Local energies for the spin-1/2 XXZ model on a tree of six sites

The bonds ⟨ij⟩ are 1–2, 2–3, 3–4, 3–5, 5–6. H = Σ J [SᵢˣSⱼˣ + SᵢʸSⱼʸ + Δ SᵢᶻSⱼᶻ], in the sector whose total Sᶻ is N below its maximum. Enclose the lowest eigenvalue E₀ for
  (a) N = 3; J = 4; Δ = 1/2
  (b) N = 3; J = 4; Δ = 3
  (c) N = 3; J = 4; Δ = 2

Bounds are rounded outwards (lower ones down, upper ones up). Percentages come from the rounded numbers as printed.

(a) Turn sites 1, 3 and 6 by π about z, which reverses the sign of the transverse terms (Marshall). No off-diagonal element is positive, so by Perron–Frobenius some ground state is nonnegative and has every symmetry. Up to the site permutation (1 6)(2 5), and flipping all spins, the amplitudes (with their weights) are ψ₁ on ↓↓↓↑↑↑ (4), ψ₂ on ↓↓↑↑↓↑ (4), ψ₃ on ↓↓↑↑↑↓ (4), ψ₄ on ↓↑↓↑↓↑ (4), ψ₅ on ↓↑↓↑↑↓ (2), ψ₆ on ↓↑↑↓↑↓ (2). The weight w counts the configurations that share an amplitude. H is symmetric for the squared norm Σ wψ², and ⟨H⟩ = Σ wψ(Hψ)/Σ wψ². On the amplitudes, H acts as
  (Hψ)₁ = −(3/2)ψ₁ − 2ψ₂
  (Hψ)₂ = −2ψ₁ − (1/2)ψ₂ − 2ψ₃ − 2ψ₄
  (Hψ)₃ = −2ψ₂ + (1/2)ψ₃ − 2ψ₅
  (Hψ)₄ = −2ψ₂ − (7/2)ψ₄ − 2ψ₅ − 2ψ₆
  (Hψ)₅ = −4ψ₃ − 4ψ₄ − (5/2)ψ₅ − 2ψ₆
  (Hψ)₆ = −4ψ₄ − 2ψ₅ − (1/2)ψ₆
The row sums are −7/2, −13/2, −7/2, −19/2, −25/2, −13/2, so E₀ ≥ −25/2 (Gershgorin).

For any positive ψ, the lowest level is a weighted average of the entry-by-entry ratios Hψ/ψ, as the overlap of ψ with that nonnegative ground state shows. So the least ratio is a lower bound (Barta), while ⟨H⟩ is an upper bound. ψ = (1, 2, 2, 5, 6, 4) gives Hψ = (−11/2, −17, −15, −83/2, −51, −34), with ratios −5.5, −8.5, −7.5, −8.3, −8.5, −8.5. The least gives E₀ ≥ −17/2 = −8.5, and ⟨H⟩ = (−22 − 136 − 120 − 830 − 612 − 272)/(4 + 16 + 16 + 100 + 72 + 32) = −83/10 = −8.3.

ψ = (7, 23, 22, 61, 74, 50) gives Hψ = (−113/2, −383/2, −183, −1015/2, −617, −417), with ratios of about −8.07, −8.33, −8.32, −8.32, −8.34, −8.34. The least gives E₀ ≥ −8.34, and ⟨H⟩ = (−1582 − 17618 − 16104 − 123830 − 91316 − 41700)/(196 + 2116 + 1936 + 14884 + 10952 + 5000) ≤ −8.3271.

Hence −8.34 ≤ E₀ ≤ −8.3271, a gap of 0.22% of the trial energy's depth below the best unsymmetrized configuration (at −5/2). Numerically (uncertified) E₀ ≈ −8.3272, so the lower bound has over 99% of the slack.

(b) Now
  (Hψ)₁ = ψ₁ − 2ψ₂
  (Hψ)₂ = −2ψ₁ − 3ψ₂ − 2ψ₃ − 2ψ₄
  (Hψ)₃ = −2ψ₂ + 3ψ₃ − 2ψ₅
  (Hψ)₄ = −2ψ₂ − 11ψ₄ − 2ψ₅ − 2ψ₆
  (Hψ)₅ = −4ψ₃ − 4ψ₄ − 15ψ₅ − 2ψ₆
  (Hψ)₆ = −4ψ₄ − 2ψ₅ − 3ψ₆
The row sums are −1, −9, −1, −17, −25, −9, so E₀ ≥ −25.

ψ = (1, 1, 1, 3, 6, 2) gives Hψ = (−1, −13, −11, −51, −110, −30), with ratios of about −1, −13, −11, −17, −18.33, −15. The least gives E₀ ≥ −55/3 ≥ −18.3334, and ⟨H⟩ = (−4 − 52 − 44 − 612 − 1320 − 120)/(4 + 4 + 4 + 36 + 72 + 8) = −269/16 = −16.8125.

ψ = (1, 2, 3, 8, 20, 5) gives Hψ = (−3, −30, −35, −142, −354, −87), with ratios of about −3, −15, −11.67, −17.75, −17.7, −17.4. The least gives E₀ ≥ −71/4 = −17.75, and ⟨H⟩ = (−12 − 240 − 420 − 4544 − 14160 − 870)/(4 + 16 + 36 + 256 + 800 + 50) ≤ −17.4234.

ψ = (1, 6, 8, 31, 76, 19) gives Hψ = (−11, −98, −140, −543, −1334, −333), with ratios of about −11, −16.33, −17.5, −17.52, −17.55, −17.53. The least gives E₀ ≥ −667/38 ≥ −17.5527, and ⟨H⟩ = (−44 − 2352 − 4480 − 67332 − 202768 − 12654)/(4 + 144 + 256 + 3844 + 11552 + 722) ≤ −17.5299.

Hence −17.5527 ≤ E₀ ≤ −17.5299, a gap of 0.90% of the trial energy's depth below the best unsymmetrized configuration (at −15). Numerically E₀ ≈ −17.5317, so the lower bound has 92% of the slack.

(c) Now
  (Hψ)₁ = −2ψ₂
  (Hψ)₂ = −2ψ₁ − 2ψ₂ − 2ψ₃ − 2ψ₄
  (Hψ)₃ = −2ψ₂ + 2ψ₃ − 2ψ₅
  (Hψ)₄ = −2ψ₂ − 8ψ₄ − 2ψ₅ − 2ψ₆
  (Hψ)₅ = −4ψ₃ − 4ψ₄ − 10ψ₅ − 2ψ₆
  (Hψ)₆ = −4ψ₄ − 2ψ₅ − 2ψ₆
The row sums are −2, −8, −2, −14, −20, −8, so E₀ ≥ −20.

ψ = (1, 1, 1, 3, 5, 2) gives Hψ = (−2, −12, −10, −40, −70, −26), with ratios of about −2, −12, −10, −13.33, −14, −13. The least gives E₀ ≥ −14, and ⟨H⟩ = (−8 − 48 − 40 − 480 − 700 − 104)/(4 + 4 + 4 + 36 + 50 + 8) = −690/53 ≤ −13.0188.

ψ = (1, 3, 3, 11, 20, 8) gives Hψ = (−6, −36, −40, −150, −272, −100), with ratios of about −6, −12, −13.33, −13.64, −13.6, −12.5. The least gives E₀ ≥ −150/11 ≥ −13.6364, and ⟨H⟩ = (−24 − 432 − 480 − 6600 − 10880 − 1600)/(4 + 36 + 36 + 484 + 800 + 128) = −417/31 ≤ −13.4516.

ψ = (2, 7, 8, 30, 55, 20) gives Hψ = (−14, −94, −108, −404, −742, −270), with ratios of about −7, −13.43, −13.5, −13.47, −13.49, −13.5. The least gives E₀ ≥ −27/2 = −13.5, and ⟨H⟩ = (−112 − 2632 − 3456 − 48480 − 81620 − 10800)/(16 + 196 + 256 + 3600 + 6050 + 800) ≤ −13.4731.

Hence −13.5 ≤ E₀ ≤ −13.4731, a gap of 0.77% of the trial energy's depth below the best unsymmetrized configuration (at −10). Numerically E₀ ≈ −13.4779, so the lower bound has 82% of the slack.